Sum-rule bounds on the polarizability of isodiazene

Isodiazene, H₂NN, is planar (yz), with N–N′ in that order along the twofold axis z. It has N–H = 1.06 Å, N–N′ = 1.21 Å and ∠HNN′ = 125°. Ĥ is the Coulomb Hamiltonian of 10 electrons (6 more are frozen) in 10 orbitals: 4a₁² 1b₂² 5a₁² 1b₁² 2b₂² of Hartree–Fock (RHF) in aug-cc-pVDZ, and the 5 virtual combinations spanning their coupled response to an electric field along z. Its rounded integrals define a finite-basis problem, not the continuum one. Energies are in Eh, with totals counted from E(RHF) = −109.986 Eh. The Fock levels are 4a₁ −0.947 (52% on N), 1b₂ −0.740 (57% on N), 5a₁ −0.587 (83% on N′), 1b₁ −0.546 (74% on N), 2b₂ −0.357 (82% on N′), v₁ 0.140, v₂ 0.239, v₃ 0.250, v₄ 0.455 and v₅ 0.499. Percentages are uncertified weights of orbitals on sets of like atoms and, below, of vectors in excitations i → a of the RHF determinant (only the largest are listed).

ψ is the lowest of 5068 ¹A₁ states (in C₂v). An excited state n, at ω above it, has strength s = |⟨n|Z|ψ⟩|², where Z sums the electrons' coordinates. Bound α_zz = 2Σs/ω in atomic units, from the sums m_k = Σsωᵏ, which are expectation values in ψ, and a sharp floor under ω. Bounds are rounded outwards. Widths are taken from the printed bounds; other table entries, intermediate steps and diagnostics use unrounded values.

Z takes ψ into 5067 excited ¹A₁ states, as 33% 2b₂ → v₂, 26% 1b₁ → v₁ and 18% 5a₁ → v₃. The lowest (76% 2b₂² → v₁²) has ω ≥ Δ = 0.287. Both ψ and Δ come from an untimed diagonalization, and are then verified. The sums are m₀ = 6.43554, m₁ = 3.18987, m₂ = 1.74841 and m₃ = 1.09337. Putting every ω at Δ gives Unsöld's α_zz ≤ 2m₀/Δ = 12.871/0.287 ≈ 44.9. The mean is a₁ = m₁/m₀ = 0.49566, so by convexity α_zz ≥ 12.871/0.49566 ≈ 25.9. With the variance b₁² = m₂/m₀ − a₁² ≈ 0.02600, the worst case is a 2×2 matrix with elements a₁, b₁ and a* that has one level at Δ. That needs a* = 0.287 + 0.02600/(0.49566 − 0.287) ≈ 0.4116, so α_zz ≤ 12.871/(0.49566 − 0.02600/0.4116) ≈ 29.8. From m₃ the true element is a₂ ≈ 0.8596, and 12.871/(0.49566 − 0.02600/0.8596) ≈ 27.6 is a lower bound again. In general the sums through m_2k fix k Lanczos steps, and α_zz = 2m₀/(a₁ − b₁²/(a₂ − b₂²/…)). As the derivatives of 1/ω alternate in sign, this is too low when cut off after a_k (Gauss), and too high when closed by the a* that puts a pole at Δ (Radau):
k | a_k | b_k | a* | α_zz ≥ | ≤ | width/middle
1 | 0.4957 | 0.1612 | 0.4116 | 25.9 | 29.8 | 14%
2 | 0.8596 | 0.5207 | 0.8921 | 27.6 | 28.7 | 3.9%
3 | 1.908 | 0.9683 | 1.210 | 28.01 | 28.37 | 1.3%
4 | 2.229 | 1.173 | 1.636 | 28.14 | 28.29 | 0.53%
5 | 2.760 | 1.371 | 1.961 | 28.204 | 28.263 | 0.21%
6 | 3.342 | 1.537 | 1.998 | 28.228 | 28.253 | 0.089%
7 | 3.824 | 1.763 | 1.989 | 28.237 | 28.248 | 0.039%
8 | 3.959 | 1.935 | 2.188 | 28.2405 | 28.2455 | 0.018%

The 8 steps take 200 ms. At k = 2, Gauss puts the rounded strengths 5.626 at 0.435 and 0.809 at 0.921, and Radau 1.644 at 0.287, 4.694 at 0.550 and 0.098 at 1.411. The uncertified spectrum's main lines are 0.909 at 0.302 (63% 2b₂ → v₂), 1.86 at 0.416 (71% 1b₁ → v₁) and 2.16 at 0.506 (72% 5a₁ → v₃). Radau's pole at Δ gives 40% of its bound, but the real level only 2.6% of α_zz. The upper side has 42% of the unrounded slack. The oscillator strengths sum to 2m₁ = 6.38, against 10 active electrons.

For comparison, coupled Hartree–Fock with all electrons and all of aug-cc-pVDZ gives α_zz = 25.0 (uncertified). At a frequency ν < 0.287, 2/ω becomes 1/(ω − ν) + 1/(ω + ν). At k = 8, the ν² coefficient of α_zz lies in [168.23, 169.18], and α_zz(ν) in:
ν | k = 1 | k = 2 | k = 8
0.086 | [26.7, 31.7] | [28.7, 30.3] | [29.558, 29.574]
0.17 | [29.4, 39.9] | [32.3, 36.7] | [34.51, 34.65]
0.26 | [35.8, 109.3] | [42.2, 86.1] | [55.0, 62.9]